Hydrogen in a spherical cavity with a screening cloud and a Robin wall: local-energy bounds

In atomic units, H = −½∇² − 1/r + 3 − 4r² acts in the 3D continuum region r < 0.5, with ∂ψ/∂r = 0.25ψ at r = 0.5. The terms after the first two are the potential of a uniform cloud of charge −1 that fills the ball. Bound E, the lowest level with ℓ = 0, from both sides. Levels are counted within that sector.

Bounds are rounded outwards (lower ones down, upper ones up). Gaps come from the printed numbers.

Put r = ½x and write the radial function as f(x). On 0 < x < 1,
  Hf = [−2x f″ − 4f′ − (2 − 3x + x³)f]/x.
The boundary condition is f′(1) = (1/8)f(1). If f > 0 inside, E lies between the extremes of the local energy e = Hf/f (Barta). For e to stay finite, f needs f′(0) = −½f(0) (the cusp).

Degree 2 allows:
  f = 10 − 5x + 3x²,
  f′ = −5 + 6x,
  f″ = 6,
  x·Hf = 4x − 21x² − x³ + 5x⁴ − 3x⁵,
  e = (4 − 21x − x² + 5x³ − 3x⁴)/(10 − 5x + 3x²).
Expand both polynomials in x^j(1 − x)^(4 − j):
j | numerator | denominator | ratio
0 | 4 | 10 | 0.40
1 | −5 | 35 | −0.14
2 | −40 | 48 | −0.83
3 | −44 | 31 | −1.42
4 | −16 | 8 | −2.00
The denominators are positive, so f has no other zero and e is a weighted mean of the ratios. Rows 4 and 0 prove −2.00 ≤ E ≤ 0.40.

Degree 7 does better:
  f = 7128 − 3564x + 3194x² − 916x³ + 218x⁴ − 19x⁵ − 19x⁶ + 2x⁷,
  f′ = −3564 + 6388x − 2748x² + 872x³ − 95x⁴ − 114x⁵ + 14x⁶,
  f″ = 6388 − 5496x + 2616x² − 380x³ − 570x⁴ + 84x⁵,
  x·Hf = −9816x + 4904x² − 4434x³ + 1520x⁴ − 906x⁵ + 673x⁶ − 279x⁷ + 25x⁸ + 19x⁹ − 2x¹⁰,
  e = (−9816 + 4904x − 4434x² + 1520x³ − 906x⁴ + 673x⁵ − 279x⁶ + 25x⁷ + 19x⁸ − 2x⁹)/(7128 − 3564x + 3194x² − 916x³ + 218x⁴ − 19x⁵ − 19x⁶ + 2x⁷).
Expand both polynomials in x^j(1 − x)^(9 − j):
j | numerator | denominator | ratio
0 | −9816 | 7128 | −1.377104
1 | −83440 | 60588 | −1.377170
2 | −318578 | 231290 | −1.377396
3 | −716750 | 520402 | −1.377301
4 | −1047092 | 760340 | −1.377137
5 | −1029783 | 747769 | −1.377141
6 | −681357 | 494723 | −1.377249
7 | −292212 | 212161 | −1.377313
8 | −73636 | 53463 | −1.377326
9 | −8296 | 6024 | −1.377158
Rows 2 and 0, rounded outwards, prove −1.377397 ≤ E ≤ −1.377104. Subdivision sharpens that to −1.377272 ≤ E ≤ −1.377104, with e least near x = 0.82.

The next level in the sector is Δ ≈ 38.1 higher. Polynomials fitted to flatten e about a numerical solution's energy, checked exactly, give:
degree | lower | upper | gap/Δ | seconds
4 | −1.403 | −1.358 | 0.0012 | 0.006
6 | −1.37733 | −1.37715 | 4.7e-6 | 0.01
8 | −1.3772405 | −1.3772370 | 9.2e-8 | 0.01

At E ≈ −1.377 the eigenfunction's series begins 1 − 0.5x + 0.448x² − 0.129x³ + 0.0305x⁴ − 0.00206x⁵, and f/7128 begins 1 − 0.5x + 0.448x² − 0.129x³ + 0.0306x⁴ − 0.00267x⁵. The printed f of degree 7 has ⟨r⟩ ≈ 0.3727, against 0.3727 for the eigenfunction (both uncertified). Its bounds are 4.4e-6 Δ apart, while its mean energy agrees with E to 1e-8 Δ.

The sector's lowest level of H + g/r is concave in g, with slope ⟨1/r⟩. Local-energy bounds put it above −1.0725 at g = 0.1, above −1.6833 at g = −0.1 and below −1.3772 at g = 0. The two chords give 3.047 ≤ ⟨1/r⟩ ≤ 3.061.